⁶¹Zn in the f7/2–p3/2 shell model with a surface delta force, spin 1/2

⁶¹Zn is modelled as ten protons and eleven neutrons outside an inert ⁴⁰Ca core, in the finite basis of the orbits 0f7/2 and 1p3/2 at ε = 0 and 2.1 MeV. They interact only through the surface delta force −4πA δ(Ω₁₂), with all radial integrals set to 1 and A = 0.8 MeV for pairs of isospin 0 and 0.5 MeV for isospin 1. Bound E, the lowest of the 6 levels with spin I = 1/2.

Bounds are rounded outwards (lower ones down, upper ones up). Gaps come from the printed numbers.

Diagonal elements of the interaction V, in MeV:
f7/2–f7/2, J = 0…7: −2.00, −1.68, −0.48, −0.79, −0.23, −0.75, −0.12, −1.31
f7/2–p3/2, J = 2…5: −1.10, −1.22, −0.10, −2.13 (T = 0) and −1.03, 0, −0.32, 0 (T = 1)
p3/2–p3/2, J = 0…3: −1.00, −0.96, −0.20, −0.96
Between J = 0 pairs in f7/2, p3/2, V ≈ [−2.00, −1.41; −1.41, −1.00].

Average over all determinants of protons (f7/2)⁸ (p3/2)², neutrons (f7/2)⁸ (p3/2)³. Pair counts times means of the unrounded V, isospin 0 then 1, are 36·(−1.0667) + 84·(−0.2857) for f7/2–f7/2, 20·(−1.2000) + 60·(−0.2500) for f7/2–p3/2 and 3.75·(−0.9600) + 6.25·(−0.3333) for p3/2–p3/2. With Σε = 10.5, this centroid, taken without regard to spin, is −96.58.

H is the sum over 210 pairs of V + (ε₁ + ε₂)/20, whose lowest eigenvalues, with their (J, T), are at least −2.934 (0, 1), −2.819 (3, 0), −2.797 (5, 0) and −2.548 (1, 0). So E ≥ 210·(−2.934) ≥ −616.14. By Sasaki's bound one pair state holds at most (21 − 1)/2 = 10 pairs, so filling the multiplets gives E ≥ 30·(−2.934) + 70·(−2.819) + 110·(−2.797) ≥ −593.02.

Minimizing ⟨H⟩ over two-body density matrices that obey necessary conditions gives a lower bound. Coupled to good angular momentum, the matrix has 30 entries, with ⟨I²⟩ = 3/4 and ⟨T²⟩ ≥ 3/4. D, Q and G require ⟨O†O⟩ ≥ 0 for O = aa, a†a† and a†a, and T1 and T2 require ⟨O†O + OO†⟩ ≥ 0 for a†a†a† and a†a†a, in blocks labelled by the rank and isospin of O. Where a row's optimum clearly violates a block not yet imposed, one is named.
conditions | blocks, largest size | E ≥ | gap | violated eigenvalue | time
D | 12, 3 | −399.56 | 20940% | G(1, 0): −19 | 10 ms
DQ | 24, 3 | −100.83 | 195% | G(3, 0): −0.040 | 20 ms
DG | 28, 4 | −106.42 | 583% | Q(3, 0): −0.14 | 40 ms
DQG | 40, 4 | −100.46 | 169% | T2(1/2, 1/2): −0.025 | 30 ms
+T1 | 58, 12 | −100.46 | 169% | T2(1/2, 1/2): −0.025 | 70 ms
+T2 | 79, 34 | −100.23 | 153% | – | 0.2 s
From above, diagonalization (90 states, 0.1 s) gives −98.02. So −100.23 ≤ E ≤ −98.02 MeV, with the lower bound from the +T2 row, whose own certificate isn't printed. Gaps to that upper bound are shares of 1.44 MeV, the trial state's gain below the centroid.

In the trial state, the DQG certificate's squares make up its gap of 2.44 MeV (G 67%, Q 33%). Of its 16 G blocks, these matter most. Listed, from unrounded values, are the lowest eigenvalue at the DQ optimum, the MeV lost if the block is dropped, its squares' value in the trial state, and the main transitions in its leading square.
block | eigenvalue | loss | value | transitions
(3, 0) | −0.04 | 0.29 | 1.35 | 39% f7/2→f7/2, 29% p3/2→f7/2, 28% p3/2→p3/2
(1, 0) | −0.01 | 0.083 | 0.28 | 99% f7/2→f7/2

The orbits' occupations (uncertified), and the number of pairs in the fullest J = 0 isotriplet:
optimum | f7/2 | p3/2 | pairs
DQ | 15.17 | 5.83 | 3.50
DQG | 15.11 | 5.89 | 3.37
+T1 | 15.11 | 5.89 | 3.37
+T2 | 15.11 | 5.89 | 3.21
diagonalization | 15.20 | 5.80 | 2.70

The lowest level of each of these spins, with the same H, has these two lower bounds and upper bound:
I | DQG | +T2 | E ≤
1/2 | −100.46 | −100.23 | −98.02
3/2 | −100.51 | −100.24 | −99.61
5/2 | −100.37 | −100.00 | −97.28
7/2 | −99.91 | −99.48 | −98.65
9/2 | −99.11 | −98.74 | −96.05
11/2 | −98.02 | −97.77 | −96.72
13/2 | −96.69 | −96.54 | −95.45
These figures can't order I = 1/2 or 5/2 against I = 3/2. Above the I = 3/2 level, I = 7/2 lies at 0.13 to 1.59, I = 11/2 lies at 1.84 to 3.52 and I = 9/2 lies at 0.87 to 4.19 MeV, and I = 13/2 lies above it too.